Cutting an acyclic C₁₂H₁₄ non-Kekulé diradical into fragments: lower bounds in the Hubbard model

The molecule is C₁₂H₁₄, with the SMILES [CH2]C(=C)C(=C)C=C([CH2])C(=C)C=C. Its 12 carbons, numbered in that order, have one π orbital each, and the 11 bonds are 1–2–3, 4–5, 6–7–8, 9–10, 11–12, 2–4, 4–6, 7–9 and 9–11. The Hamiltonian is H = −t Σ hᵢⱼ + U Σ nᵢ↑nᵢ↓, where hᵢⱼ = Σσ (c†ᵢσ cⱼσ + h.c.) hops along a bond. Here t = 1 and U = 6, so energies are in units of t.

We bound E₀, the lowest energy of this finite lattice model with 12 π electrons, using interacting pieces of at most six atoms.

Bounds are rounded outwards (lower ones down, upper ones up). Gaps and percentages come from the printed numbers.

From above, the best determinant found, which breaks spin symmetry with |n↑ − n↓| up to 0.95, gives −3.537 and a Lanczos vector of spin 0 over 853,776 determinants gives E₀ ≤ −4.564, with a hopping energy of −8.31. For a lower bound, put xᵢ = nᵢ − 1 and qᵢ = xᵢ²/2. Since Σxᵢ = 0, the on-site terms equal 6Σqᵢ. If H is cut into pieces, E₀ is at least the sum of their lowest eigenvalues, each taken over all electron numbers N and spins S (Anderson's bound).

Start with the bonds. Each term is shared equally among those of the 11 pieces that contain it. Like pieces share a row.

piece | how many | N, S | energy ≥
−h₁₂ + 6q₁ + 2q₂ | 5 | 2, 0 | −0.8285
−h₂₄ + 2(q₂ + q₄) | 2 | 2, 0 | −1.2361
−h₄₆ + 2q₄ + 3q₆ | 3 | 2, 0 | −1.1085
−h₁₁,₁₂ + 3q₁₁ + 6q₁₂ | 1 | 2, 0 | −0.7604

So E₀ ≥ −5×0.8285 − 2×1.2361 − 3×1.1085 − 0.7604 = −10.7006. The pieces' ground states disagree: ⟨q₂⟩ is 0.073 in {1, 2} but 0.138 in {2, 4} (the symmetry-averaged trial state has 0.075). Moving a little of a term to the piece where it contributes the higher energy raises the sum.

The next table tunes the shares, then adds a free-electron piece that spans the whole graph (its minimum is −Σ|one-electron levels|), and then lets overlapping pieces trade terms Sᵢ·Sⱼ, xᵢxⱼ and longer hops that cancel in the sum. A piece that lies inside a larger one is dropped.

pieces | how many | atoms in each | equal | tuned | free piece | trades | gap/hopping energy | seconds
bonds | 11 | 2 | −10.701 | −10.426 | −9.314 | −9.314 | 57% | 1.5
stars (an atom and its neighbours) | 6 | 3–4 | −6.023 | −4.922 | −4.922 | −4.885 | 3.9% | 2.0
connected triples | 14 | 3 | −7.028 | −6.115 | −6.115 | −6.037 | 18% | 4.3
connected sets of four | 18 | 4 | −6.846 | −4.909 | −4.909 | −4.809 | 2.9% | 13
bonds with all their neighbours | 5 | 5–6 | −5.656 | −4.718 | −4.718 | −4.669 | 1.3% | 13

For the bonds with all their neighbours, the three steps remove 86%, 0% and 4% of the equal shares' gap.

Here is a whole certificate on the bonds with all their neighbours, with the shares from the column “tuned” rounded. A piece's slack is its mean in the trial state less its bound.

piece | copies | N, S | energy ≥ | slack
−(h₁₂ + h₂₃) − 0.82h₂₄ − 0.54h₄₅ − 0.34h₄₆ + 6(q₁ + q₃) + 6.03q₂ + 3.71q₄ + 3.05q₅ − 0.13q₆ | 1 | 6, 0 | −1.537 | 0.018
−0.18h₂₄ − 0.46h₄₅ − 0.42h₄₆ − 0.14h₆₇ − 0.03q₂ + 2.43q₄ + 2.95q₅ + 2.22q₆ + 0.04q₇ | 1 | 4, 0 or 6, 0 | −0.517 | 0.040
−0.24h₄₆ − 0.78h₆₇ − 0.87h₇₈ − 0.41h₇₉ − 0.14q₄ + 3.88q₆ + 5.12q₇ + 5.22q₈ + 0.18q₉ | 1 | 5, 1/2 | −0.972 | 0.077
−0.08h₆₇ − 0.13(h₇₈ + h₇₉) − 0.1h₉,₁₀ − 0.04h₉,₁₁ + 0.03q₆ + 0.91q₇ + 0.78q₈ + 0.6q₉ + 0.62q₁₀ − 0.01q₁₁ | 1 | 5, 1/2 or 7, 1/2 | −0.200 | 0.010
−0.46h₇₉ − 0.9h₉,₁₀ − 0.96h₉,₁₁ − h₁₁,₁₂ − 0.07q₇ + 5.22q₉ + 5.38q₁₀ + 6.01q₁₁ + 6q₁₂ | 1 | 5, 1/2 | −1.497 | 0.013

So E₀ ≥ −1.537 − 0.517 − 0.972 − 0.200 − 1.497 = −4.723. The slacks add up to 0.158, which is this certificate's gap up to rounding, and 49% of that lies in the piece on {4, 6, 7, 8, 9}. The best entry in the table of all the cuts gives −4.669 ≤ E₀ ≤ −4.564.